A two-dimensional donor with Rashba coupling, in a Zeeman field

In effective atomic units, H = ½p² + 3(σ_xp_y − σ_yp_x) − ½σ_z − 1/r, with Pauli matrices σ. Enclose E, the lowest level with J_z = L_z + σ_z/2 = −1/2, in the 2D continuum.

Bounds, including intermediate ones, are rounded outwards (lower ones down, upper ones up), and each ε up to which W ≥ 0 is proved is rounded down. Gaps and percentages come from the printed numbers.

Without the attraction, H₀ has the lowest band ½p² − √((3p_y)² + (3p_x)² + 0.5²). At its minimum the spin makes an angle with the field whose cosine is 1/18, and the energy is E₀ = −3²/2 − 0.5²/18 = −325/72.

Absorbing the coupling into a matrix gauge field costs at most (9 + 9)/2, so the diamagnetic inequality gives E ≥ −2 − 9 − 0.5 = −11.5. Giving 0.195p² to the attraction puts its lowest level in this sector, n = 1/2, at −2/0.39. Then the band of H₀ − 0.195p² starts at −3²/1.22 − 0.61·0.5²/18 ≥ −7.386. Together, E ≥ −12.515. From above, the trial function e^(−λr) with n, m, spin = 1/2, 0, ↓ has ⟨H⟩ = 0.5λ² − 2λ + 0.5, and λ = 2 gives E ≤ −1.5.

To prove E ≥ ε, show that H − ε has no negative eigenvalue. For a share t of the kinetic energy, write H − ε = [t(p² + λ²)/2 − 1/r] + W. The bracket is diagonal in the Sturmians, which are Coulomb functions with the common exponent λ and ⟨1/r⟩ = 1. Its entries are tλn − 1, with n = radial nodes + |m| + ½, so only the first few are negative. If W ≥ 0, then W ≥ WP(PWP)⁻¹PW for any projector P (Aronszajn), and with P on a few Sturmians that leaves a finite matrix. For one function φ, with w = ⟨s, Wφ⟩ on each Sturmian s, the determinant changes sign, so that one negative eigenvalue is lifted, if ⟨φ, Wφ⟩ + Σw²/(tλn − 1) < 0. Sturmians left out of a table have w = 0.

Take t = 0.32, λ = 4 and ε = −9.2. Then the band of H₀ − 0.16p² starts at −3²/1.36 − 0.68·0.5²/18 ≥ −6.62710. That is at least ε + tλ²/2 = −6.64, so W ≥ 0. For the single Sturmian φ with n, m, spin = 1/2, 0, ↓,
  Wφ = [1.36/r + 1.2 + 3(σ_xp_y − σ_yp_x) − ½σ_z]φ.
The table has each operator's element between s and φ at λ = 1. By scaling, w is their sum with the weights 1.2/4 = 0.3, 3 and −0.5/4 = −0.125, plus 1.36 for s = φ.
s (n, m, spin) | overlap | σ_xp_y − σ_yp_x | σ_z | w | tλn − 1 | w²/(tλn − 1)
1/2, 0, ↓ | 1/2 | 0 | −1/2 | 1.573 | −0.36 | −6.873
3/2, 0, ↓ | −1/2 | 0 | 1/2 | −0.2125 | 0.92 | 0.04908
3/2, −1, ↑ | 0 | −√2/2 | 0 | −2.121 | 0.92 | 4.890
The last column and ⟨φ, Wφ⟩ = 1.573 add up to −0.36 < 0. That lifts the bracket's only negative entry, so E ≥ −9.2.

A mixture φ = Σ c·s does better, at t = 0.25, λ = 4 and ε = −8.29. Then the band of H₀ − 0.125p² starts at −3²/1.5 − 0.75·0.5²/18 = −577/96. That covers ε + tλ²/2 = −6.29. With ⟨X⟩ for ⟨s, Xφ⟩ at λ = 4,
  w = ⟨s, Wφ⟩ = 3·n·c + 0.29⟨1⟩ + 3⟨σ_xp_y − σ_yp_x⟩ − 0.5⟨σ_z⟩.
s (n, m, spin) | c | ⟨1⟩ | ⟨σ_xp_y − σ_yp_x⟩ | ⟨σ_z⟩ | w | tλn − 1 | w²/(tλn − 1)
1/2, 0, ↓ | 15 | 1.8750 | −4.9497 | −1.8750 | 9.132 | −0.5 | −166.8
3/2, 0, ↓ | 0 | −1.375 | 0 | 1.375 | −1.086 | 0.5 | 2.359
3/2, −1, ↑ | 7 | 2.6250 | −12.021 | 2.6250 | −5.114 | 0.5 | 52.31
5/2, 0, ↓ | −2 | −1.2500 | 6.6818 | 1.2500 | 4.058 | 1.5 | 10.98
5/2, −1, ↑ | 0 | −1.162 | 0 | −1.162 | 0.2440 | 1.5 | 0.040
7/2, 0, ↓ | 0 | 0.7500 | 0 | −0.7500 | 0.5925 | 2.5 | 0.14
7/2, −1, ↑ | −1 | −0.87500 | 3.4641 | −0.87500 | 0.07605 | 2.5 | 0.0023
9/2, 0, ↓ | 0 | 0 | −1.732 | 0 | −5.196 | 3.5 | 7.714
9/2, −1, ↑ | 0 | 0.4841 | 0 | 0.4841 | −0.1017 | 3.5 | 0.0030
Here Σ cw = 92.99 and the last column sums to −93.25. Their total is negative, so E ≥ −8.29.

Now P takes all Sturmians with n ≤ N. The upper bound is Rayleigh–Ritz's in the same shells, with its own λ, and both are checked in interval arithmetic.
N | functions | λ | t | lower | upper | gap/binding | seconds, given λ
1/2 | 1 | 4 | 0.32 | −9.2 | −1.5 | 2.2 | 0.009
3/2 | 3 | 4 | 0.274 | −8.43 | −7.36 | 0.30 | 0.01
5/2 | 5 | 4 | 0.26 | −8.176 | −7.90 | 0.077 | 0.009
9/2 | 9 | 4 | 0.255 | −8.0998 | −8.085 | 0.0041 | 0.01
13/2 | 13 | 4 | 0.255 | −8.09537 | −8.09463 | 2.1e-4 | 0.01
19/2 | 19 | 4 | 0.255 | −8.0951443 | −8.0951369 | 2.1e-6 | 0.01
27/2 | 27 | 4 | 0.25 | −8.095141784 | −8.095141766 | 5.0e-9 | 0.01
The binding energy obeys 3.581252877 ≤ E₀ − E ≤ 3.581252896, and relative gaps use its lower end. The earlier lower bounds fall short of the best upper one by 95.1% (diamagnetic inequality), 123% (shared kinetic energy), 31% (one-function projection) and 5.4% (mixture).

Perturbation theory from −2 adds 0.5 at first order, and −9 (|m| = 1) at second order. Its total, −10.50, is below the best lower bound by 67% of the binding energy.

At N = 13/2 and λ = 4, a small t leaves more Sturmians with tλn < 1, and a large t makes W ≥ 0 fail sooner:
t | 1/(tλ) | W ≥ 0 is proved up to ε = | lower
0.03 | 8.33 | −4.893 | none found
0.06 | 4.17 | −5.281 | −8.1038
0.1 | 2.50 | −5.813 | −8.0981
0.255 | 0.980 | −8.091 | −8.09537
0.51 | 0.490 | −13.271 | −13.28

The best Ritz function's moments (uncertified), with the first trial's in brackets, are ⟨1/r⟩ ≈ 5.36 (4.00), ⟨r⟩ ≈ 0.346 (0.500), ⟨σ_xp_y − σ_yp_x⟩ ≈ −3.66 (0) and ⟨σ_z⟩ ≈ −0.159 (−1.00). The weights of abs(m) = 0 and 1 are 0.5795 and 0.4205.

Other levels, bounded the same way:
sector | level | lower | upper | level − E ≥ | ≤
J_z = 1/2 | 1 | −8.3040 | −8.3039 | −0.2089 | −0.2087
J_z = 3/2 | 1 | −5.7927 | −5.7926 | 2.3024 | 2.3026
J_z = −3/2 | 1 | −5.7586 | −5.7585 | 2.3365 | 2.3367

The sector's lowest level of H + gσ_z is concave in g, and its slope is the mean ⟨σ_z⟩. So the chords between lower bounds at ±g and E ≤ −8.095141766 enclose that mean.
g | lower at g | lower at −g | mean ≥ | ≤
0.1 | −8.111538821 | −8.079757944 | −0.164 | −0.153
0.01 | −8.096735965 | −8.093557735 | −0.1595 | −0.1584
0.002 | −8.095459810 | −8.094824163 | −0.15903 | −0.15880